Using the spin of an open shell in a 2-RDM bound: 6 electrons in 6 orbitals of triplet cyanogen with its C3–N4 bond stretched to 1.35 Å

Triplet cyanogen (C₂N₂, SMILES N#CC#N, with its heavy atoms numbered from the left), with its C3–N4 bond stretched from 1.18 to 1.35 Å. It lies in the xy plane. We keep 6 electrons in 6 localized ROHF/6-31G orbitals of the triplet, and freeze the other 20. Filled in the mean field: 1 = sp(N4), 2 = πz(C3–N4). Half filled: 3 = p(N1) + sp(C3), 4 = p(N4). Empty: 5 = πz*(C3–N4), 6 = σ*(C3–N4).

H = Σ h_pq E_pq + ½ Σ (pq|rs)(E_pq E_rs − δ_qr E_ps), where E_pq = a_p†a_q + b_p†b_q, and a and b annihilate up and down electrons. Our bounds are for this finite model, defined by these rounded integrals, with h_pq = h_qp, (pq|rs) = (qp|rs) = (rs|pq) and all others zero. Repulsion integrals under 4 were replaced by their mean field. All energies are in millihartree.
h11 = −3269, h22 = −2694, h33 = −2057, h44 = −2988, h55 = −2437, h66 = −2340, h13 = −26, h14 = 3, h16 = 28, h25 = 393, h34 = 129, h36 = −160, h46 = 17
(11|11) = 757, (11|22) = 469, (11|33) = 265, (11|44) = 649, (11|55) = 477, (11|66) = 520, (22|22) = 477, (22|33) = 377, (22|44) = 478, (22|55) = 490, (22|66) = 523, (33|33) = 543, (33|44) = 300, (33|55) = 419, (33|66) = 443, (44|44) = 697, (44|55) = 479, (44|66) = 565, (55|55) = 526, (55|66) = 549, (66|66) = 697
(12|12) = 53, (13|13) = 6, (14|14) = 110, (15|15) = 61, (16|16) = 44, (23|23) = 16, (24|24) = 19, (25|25) = 159, (26|26) = 28, (34|34) = 4, (35|35) = 24, (36|36) = 33, (45|45) = 17, (46|46) = 32, (56|56) = 41
(11|13) = 35, (11|14) = 8, (11|16) = 56, (11|25) = −181, (11|34) = −5, (11|36) = 49, (11|46) = −16, (22|16) = −30, (22|25) = −36, (22|34) = −8, (22|36) = 20, (33|13) = −25, (33|14) = −4, (33|16) = −42, (33|25) = 101, (33|36) = −12, (33|46) = 6, (44|13) = 16, (44|14) = −7, (44|16) = −9, (44|25) = −150, (44|34) = −10, (44|36) = 47, (44|46) = −7, (55|16) = −30, (55|25) = −12, (55|34) = −4, (55|36) = 14, (66|14) = 5, (66|16) = −50, (66|25) = −31, (66|34) = −14, (66|36) = 23
(12|15) = −55, (12|26) = −13, (12|56) = 14, (13|16) = 13, (13|25) = −18, (14|16) = −8, (14|36) = −4, (14|46) = −27, (15|23) = −4, (15|26) = 7, (15|35) = −5, (15|56) = −22, (16|25) = −22, (23|26) = 6, (23|35) = 18, (24|45) = −17, (25|36) = −31, (25|46) = 8, (26|35) = 4, (34|46) = 5, (35|56) = 11

How cheaply can we narrow the window on the energy E of the lowest triplet, and how much comes from its spin alone? The variational 2-RDM (two-electron reduced density matrix) lower bound, or bootstrap, is a semidefinite program. Its unknowns are the one- and two-body moments (expectation values), and it minimizes ⟨H⟩ under conditions that the true state meets. The moments that it finds, the minimizer, need not be those of any state. They can be taken real, and averaged over spin rotations and the changes of orbitals' signs that leave H unchanged. For an open shell, averaging over rotations makes the program smaller but the bound weaker. We start with the sum rules ⟨N⟩ = 6, ⟨E_pq N⟩ = 6⟨E_pq⟩ and ⟨S²⟩ = 2, and with ⟨O†O⟩ ≥ 0 for every O that removes two electrons (the P condition), adds two (Q) or moves one (G). Our plan from the start is to take the state with Sz = S in place of the average over rotations. In the first step we compare that with some cheap conditions, and then we set a target for the gap. At each later step we try further conditions, going on to larger ones, up to a limit, if none gains much. We shortlist them by their results, and from that list keep the cheapest that meets the target, or else the cheapest that gains at least half as much as the best.

For orbital 1, say, α1 = a1†a1, β1 = b1†b1, α1′ = 1 − α1, n1 = E11, m1 = 2 − n1, q1 = n1 − 1, S1 is its spin, and s1 projects on single occupation. A configuration lists the number of electrons in each orbital. The upper bound comes from a truncated configuration-interaction (CI) trial state, here CISD (up to two electrons moved from 221100), at −10333.67. Its main configurations, with their weights rounded down, are 221100 89.5%, 211110 4.6%, 201120 4.5%, 210210 0.34%, 212010 0.34%, 021120 0.11%. We build several such states with the help of full CI, which is affordable here, and pick one with a small error. Full CI also guides the search, by showing how much is left to gain. Numbers are computed in floating point unless they are called proved. Proved bounds are rounded outwards. Unproved energies and gains can be off by 1 in their last digit, as we round them so that they add up. Working uses the printed numbers, an expectation value given without working uses the unrounded moments, and a 0 may be a small number rounded.

Step 1. P, Q and G give −10362.95, which leaves a gap of 29.28. We show a few of the moments, rounded, in units of 10⁻³. We mostly pick ones that differ a lot from the trial state's, or that a test below depends on.
moment | meaning | trial state | minimizer
m2 | holes in πz(C3–N4) | 147 | 375
q3q4 | excess electrons in orbital 3 times excess electrons in p(N4) | −7 | −143
S2·S3 | spin correlation of πz(C3–N4) and orbital 3 | −2 | 74
S3·S4 | spin correlation of orbital 3 and p(N4) | 201 | −160
S3·S5 | spin correlation of orbital 3 and πz*(C3–N4) | 2 | 71
S4·S5 | spin correlation of p(N4) and πz*(C3–N4) | −2 | 71
E43 | an electron from orbital 3 to p(N4) | −36 | −441
Against the trial state, the minimizer changes the terms of H that move no electrons by +81.0. Among the others, it saves most on moving an electron from orbital 3 to p(N4) (−79.5).

In this step we search separately for inequalities that involve the total spin, and reserve up to two numbered tests for them, even if other kinds of test promise more. To find the other numbered tests, we scan thousands of simple inequalities at the minimizer, and pick a few that it breaks, favouring short ones with a large estimated gain.

(1) While πz*(C3–N4) holds one electron, the other orbitals have spin ½ or 3/2, to make 1 in all. Then S5·S = ½(S² + S5² − (S − S5)²) is 1 or −½. So S5·S ≤ s5.
⟨S5·S⟩ = ⟨¾ s5 + S1·S5 + S2·S5 + S3·S5 + S4·S5 + S5·S6⟩ = ¾(223) + (−2) + 44 + 71 + 71 + 0 ≈ 351
⟨s5 − S5·S⟩ = 223 − 351 = −128, which is impossible. The trial state gives 2.3.

(2) While πz(C3–N4) holds one electron, the other orbitals have spin ½ or 3/2, to make 1 in all. Then S2·S = ½(S² + S2² − (S − S2)²) is 1 or −½. So S2·S ≤ s2.
⟨S2·S⟩ = ⟨¾ s2 + S1·S2 + S2·S3 + S2·S4 + S2·S5 + S2·S6⟩ = ¾(275) + 1 + 74 + 78 + 44 + (−1) ≈ 402
⟨s2 − S2·S⟩ = 275 − 402 = −127, which is impossible. The trial state gives 2.7.

(3) X = q3 + q4, the electrons in orbital 3 and p(N4) less 2, takes integer values, so X² ≥ X.
⟨X⟩ = ⟨q3 + q4⟩ = 37 + 5 = 42
⟨X²⟩ = ⟨2 − s3 − s4 + 2 q3q4⟩ = 2000 − 854 − 854 + 2(−143) = 6
⟨½X(X − 1)⟩ = ½(6) − ½(42) = −18, which is impossible. The trial state gives 1.1.

Erdahl's T1 condition is ⟨O†O + OO†⟩ ≥ 0 for any sum O of products of three annihilators. The three-body terms cancel. T2 is like T1, but for products of a creator followed by two annihilators. Braces limit O to some orbitals. Three sets in braces give the orbitals for each of O's three factors. Doublet or quartet limits O to that spin. We can ask that a few orbitals have a positive reduced density matrix, with only the electron numbers and spins that the other orbitals can complete. Its higher moments are new unknowns, shared with any other condition on those orbitals. Three-positivity is ⟨O†O⟩ ≥ 0 for every O with terms of degree one and three, with the three-body moments as new unknowns.
A condition's cost is its number of Lagrange multipliers: one for an equation or inequality, and r(r + 1)/2 for each spin block with r rows, which makes 2034 for P, Q and G. Its least eigenvalue is that of its matrix at the current minimizer, in the moments' units, with a row for each distinct product of operators. Its gain is the rise in the bound when we add it and solve again. A density matrix has a row for each allowed state. Higher moments are chosen to make the least eigenvalue as large as possible, even where kept conditions share them.
Instead of averaging over rotations, we can take the member |ψ⟩ of the multiplet with Sz = S. Its up and down moments are then separate unknowns, the sum rules say that N↑ − 4, N↓ − 2 and S₊ = Σ a_p†b_p annihilate it, and each block has one change in Sz instead of one spin.
To search for good orbitals for a type of condition, we estimate the gains of many choices, solve with up to three of the most promising, and list the best. Other candidates may just take the orbitals of a numbered test. In all we solve with 16 conditions, and list 10.
condition | cost | least eigenvalue | gain
(2) alone | 1 | – | 9.82
(1) alone | 1 | – | 10.13
(1) for every choice of orbitals | 6 | – | 10.83
density matrix of {3,4} | 15 | −2.6 | 0.56
(3) for every choice of orbitals | 15 | – | 0.56
quartet T2 on {1,5,6}†{1,4,5,6}{2,4,5,6} | 465 | −2.1 | 0.33
T1 on {1,2,3,4,5} | 875 | −30 | 7.49
three-positivity on {2,4,5} | 1094 | −15 | 4.17
T2 on {2,3,4,5}†{3,5}{2,3,4} | 1200 | −37 | 5.32
P, Q and G for Sz = S | 5772 | – | 27.32
Taking Sz = S gains most in this table, but we put a low cap on the others' cost. Adding all of T1 instead would gain 10.12 at a cost of 2695. As planned, we take Sz = S from now on, and the gap falls to 1.96. We set a target of 0.5.

Step 2. The unit is now 10⁻⁴.
moment | meaning | trial state | minimizer
m2 | holes in πz(C3–N4) | 1473 | 1538
α3 − β3 | spin density of orbital 3 | 9443 | 9370
α4 − β4 | spin density of p(N4) | 9455 | 9394
S3·S4 | spin correlation of orbital 3 and p(N4) | 2010 | 1956
E43 | an electron from orbital 3 to p(N4) | −360 | −416

The negative eigenvalues of the whole T1 matrix, over spin orbitals, add up to −317 in those units, with most weight on products of the orbitals 156 (9%), 126 (9%), 235 (6%) and 335 (6%). Those of T2 add up to −1250, led by 5†16 (3%), 2†16 (3%), 5†25 (2%) and 3†16 (2%).

Spin-resolved P, Q and G count only the part of O|ψ⟩ whose spin equals its Sz = M ≥ 0. With O′ = [S₊, O] and O″ = [S₊, O′], its squared norm is ⟨O†O⟩ − ⟨O′†O′⟩/(2M + 2) + ⟨O″†O″⟩/(2(2M + 2)(2M + 3)).
(4) O = 17 a3a6 − a1a3 leads to M = 0, and has O′ = −a3b1 − b3a1 + 17 a6b3 + 17 b6a3 and O″ = 2 b3b1 − 34 b6b3.
⟨O†O⟩ = ⟨α3 − α1′α3 + 289 α3α6 + 34 a6†a1α3⟩ = 9686 − 26 + 289(25) + 34(−179) = 10799
⟨O′†O′⟩ = ⟨α3 + β3 − β1′α3 − α1′β3 − 2 a1†b3†b1a3 + 289 β3α6 + 289 α3β6 − 578 a3†b6†b3a6 + 34 a6†a1β3 − 34 a6†b3†b1a3 − 34 a3†b6†b3a1 + 34 b6†b1α3⟩ = 9686 + 316 − 35 − 2 − 2(3) + 289(17) + 289(14) − 578(−1) + 34(−7) − 34(−75) − 34(−21) + 34(149) = 27588
⟨O″†O″⟩ = ⟨4 β3 − 4 β1′β3 + 1156 β3β6 + 136 b6†b1β3⟩ = 4(316) − 4(19) + 1156(2) + 136(13) = 5268
So the part with that spin has a squared norm proportional to 12⟨O†O⟩ − 6⟨O′†O′⟩ + ⟨O″†O″⟩ = 12(10799) − 6(27588) + 5268 = −30672, which is impossible. The trial state gives 23578.

We solve with 11 conditions, and list 7.
condition | cost | least eigenvalue | gain
T2 on {1,2} | 116 | 11 | 0.00
density matrix of {1,3,6} | 205 | – | 0.21
spin-resolved Q | 906 | −7.8 | 0.07
spin-resolved P | 906 | −13 | 0.09
T2 on {1,3,6}†{1,3}{1,6} | 1020 | −5.4 | 0.04
T1 on {1,2,6}{1,2,6}{1,3,5,6} | 1178 | −12 | 0.37
spin-resolved G | 3960 | −57 | 0.31
We keep the density matrix of {1,3,6}, and the gap falls to 1.75.

Step 3.
moment | meaning | trial state | minimizer
m1 | holes in sp(N4) | 58 | 84
α3 − β3 | spin density of orbital 3 | 9443 | 9379
α4 − β4 | spin density of p(N4) | 9455 | 9400
S3·S4 | spin correlation of orbital 3 and p(N4) | 2010 | 1963
E43 | an electron from orbital 3 to p(N4) | −360 | −412

The negative eigenvalues of T1 add up to −264, led by 235 (8%), 126 (7%), 156 (6%) and 125 (6%). Those of T2 add up to −983, led by 5†25 (3%), 5†16 (3%), 2†16 (2%) and 5†26 (2%).

We solve with 17 conditions, and list 11.
condition | cost | least eigenvalue | gain
T2 on {1,2} | 116 | 12 | 0.00
density matrix of {1,3,4} | 205 | – | 0.08
T2 on {3,4}†{1,6}{2,5} | 672 | −5.0 | 0.05
spin-resolved P | 906 | −8.2 | 0.08
spin-resolved Q | 906 | −7.4 | 0.07
T1 on {2,5}{1,2,5}{1,3,5,6} | 1048 | −9.9 | 0.25
T1 on {1,2,6}{1,2,6}{1,3,5,6} | 1178 | −8.0 | 0.23
T2 on {1,2,3,6}†{1,2,5}{1,2,5} | 2508 | −7.7 | 0.04
T2 on {1,3,4,6}†{2}{1,3,4,6} | 2624 | −3.3 | 0.01
T1 on {1,2,3,5,6} | 2660 | −12 | 0.44
spin-resolved G | 3960 | −45 | 0.30
We keep T1 on {2,5}{1,2,5}{1,3,5,6}, and the gap falls to 1.50.

Step 4.
moment | meaning | trial state | minimizer
m2 | holes in πz(C3–N4) | 1473 | 1533
α3 − β3 | spin density of orbital 3 | 9443 | 9379
α4 − β4 | spin density of p(N4) | 9455 | 9398
S3·S4 | spin correlation of orbital 3 and p(N4) | 2010 | 1965
E43 | an electron from orbital 3 to p(N4) | −360 | −413
Against the trial state, the minimizer changes the terms of H that move no electrons by +3.49. Among the others, it saves most on moving an electron from orbital 3 to p(N4) (−1.09), then an electron from sp(N4) to σ*(C3–N4) (−0.88), then an electron from πz(C3–N4) to πz*(C3–N4) (−0.83).

The negative eigenvalues of T1 add up to −192, led by 235 (7%), 156 (6%), 335 (5%) and 246 (4%). Those of T2 add up to −777, led by 5†25 (3%), 5†16 (2%), 2†25 (2%) and 2†16 (2%).

T2′ extends T2 by letting each of its two squares add its own single annihilators, on any of the same orbitals, to O. A triangle inequality says that the probabilities of an occupation pattern on three spin orbitals and of its opposite have a nonnegative sum.
We solve with 17 conditions, and list 12. From a long list like this one we also drop some at random, but never the best of all.
condition | cost | least eigenvalue | gain
density matrices of {1,3,4}, {1,4,6}, {3,4,5} and {3,4,6} | 820 | – | 0.16
all triangle inequalities | 880 | 1.1 | 0.00
spin-resolved P | 906 | −6.1 | 0.06
spin-resolved Q | 906 | −5.9 | 0.07
T2 on {1,4,6} | 1422 | −1.7 | 0.02
T1 on {1,2,3,4}{1,3,4,5}{1,3,4,5} | 2272 | −7.5 | 0.14
T1 on {1,2,3,4,5} | 2660 | −7.6 | 0.16
spin-resolved G | 3960 | −29 | 0.21
T2′ on {1,2,3,4,5,6}†{3,4}{2,3,4} | 6504 | −3.9 | 0.04
T2 on {1,3,4,6} | 8432 | −9.3 | 0.18
all of T1 | 8610 | −11 | 0.71
T2 on {1,2,3,4,5,6}†{3,4,5}{2,3,4,5} | 17334 | −6.5 | 0.16
We keep all of T1, and the gap falls to 0.79.

Step 5.
moment | meaning | trial state | minimizer
m2 | holes in πz(C3–N4) | 1473 | 1525
α3 − β3 | spin density of orbital 3 | 9443 | 9398
α4 − β4 | spin density of p(N4) | 9455 | 9411
S3·S4 | spin correlation of orbital 3 and p(N4) | 2010 | 1976
E43 | an electron from orbital 3 to p(N4) | −360 | −396

The negative eigenvalues of T2 add up to −84, led by 5†25 (7%), 2†25 (6%), 5†26 (4%) and 2†15 (4%).

condition | cost | least eigenvalue | gain
all triangle inequalities | 880 | 1.8 | 0.00
spin-resolved Q | 906 | −0.56 | 0.00
spin-resolved P | 906 | −0.17 | 0.00
spin-resolved G | 3960 | −11 | 0.05
T2 on {1,3,4,6} | 8432 | −1.3 | 0.01
T2 on {1,2,5,6}†{1,5,6}{1,2,4,5,6} | 15852 | −0.23 | 0.00
T2 on {1,2,3,4,5,6}†{1,2,3,5}{1,3,5,6} | 43062 | −4.1 | 0.10
T2 on {1,2,5,6}†{1,2,3,4,5,6}{1,2,3,4,5,6} | 45480 | −2.3 | 0.09
The last addition has cut the gain of spin-resolved Q from 0.07 to 0.00. We keep spin-resolved G, and the gap falls to 0.74.

Step 6.
moment | meaning | trial state | minimizer
m2 | holes in πz(C3–N4) | 1473 | 1522
α3 − β3 | spin density of orbital 3 | 9443 | 9402
α4 − β4 | spin density of p(N4) | 9455 | 9414
S3·S4 | spin correlation of orbital 3 and p(N4) | 2010 | 1978
E43 | an electron from orbital 3 to p(N4) | −360 | −394

The negative eigenvalues of T2 add up to −75, led by 5†25 (8%), 2†25 (7%), 5†26 (4%) and 2†15 (3%).

We solve with 7 conditions, and list 6.
condition | cost | least eigenvalue | gain
density matrix of {1,2,3} | 205 | – | 0.00
spin-resolved P | 906 | −0.15 | 0.00
spin-resolved Q | 906 | −0.19 | 0.00
T2 on {1,3,4,6} | 8432 | −1.1 | 0.01
T2 on {1,2,3,5,6}†{1,2,5,6}{1,2,5,6} | 13140 | −0.40 | 0.00
T2 on {1,2,3,4,5,6}†{1,2,3,5}{1,3,5,6} | 43062 | −4.0 | 0.09
We keep T2 on {1,2,3,4,5,6}†{1,2,3,5}{1,3,5,6}, and the gap falls to 0.65.

We stop here, as the bound is within 0.3 of the exact energy.

The bound falls short of the target. All three spin-resolved conditions, in place of our additions, would leave 1.61. Leaving out each addition in turn would lose 0.02, 0.00, 0.20, 0.04 and 0.09. For comparison, P, Q and G for Sz = S would leave 0.81 with all of T1 at a cost of 8610, or 0.41 with all of T2′ at a cost of 109632.

For the conditions that we kept, the Lagrange multipliers write H as a constant plus terms with nonnegative expectation values (a sum-of-squares certificate, too long to print). Rounding them and the trial state, checking in exact arithmetic and rounding the result outwards proves −10334.33 ≤ E ≤ −10333.67.
Evaluating the certificate in the trial state shows where the remaining gap is, rounded so as to add up: 0.05 in P, 0.07 in Q, 0.05 in G, 0.04 in the density matrix of {1,3,6}, 0.14 in all of T1, 0.23 in spin-resolved G and 0.07 in T2 on {1,2,3,4,5,6}†{1,2,3,5}{1,3,5,6}. The other condition has under 0.01. Full CI gives −10334.04, so 0.37 of the gap is the trial state's own error.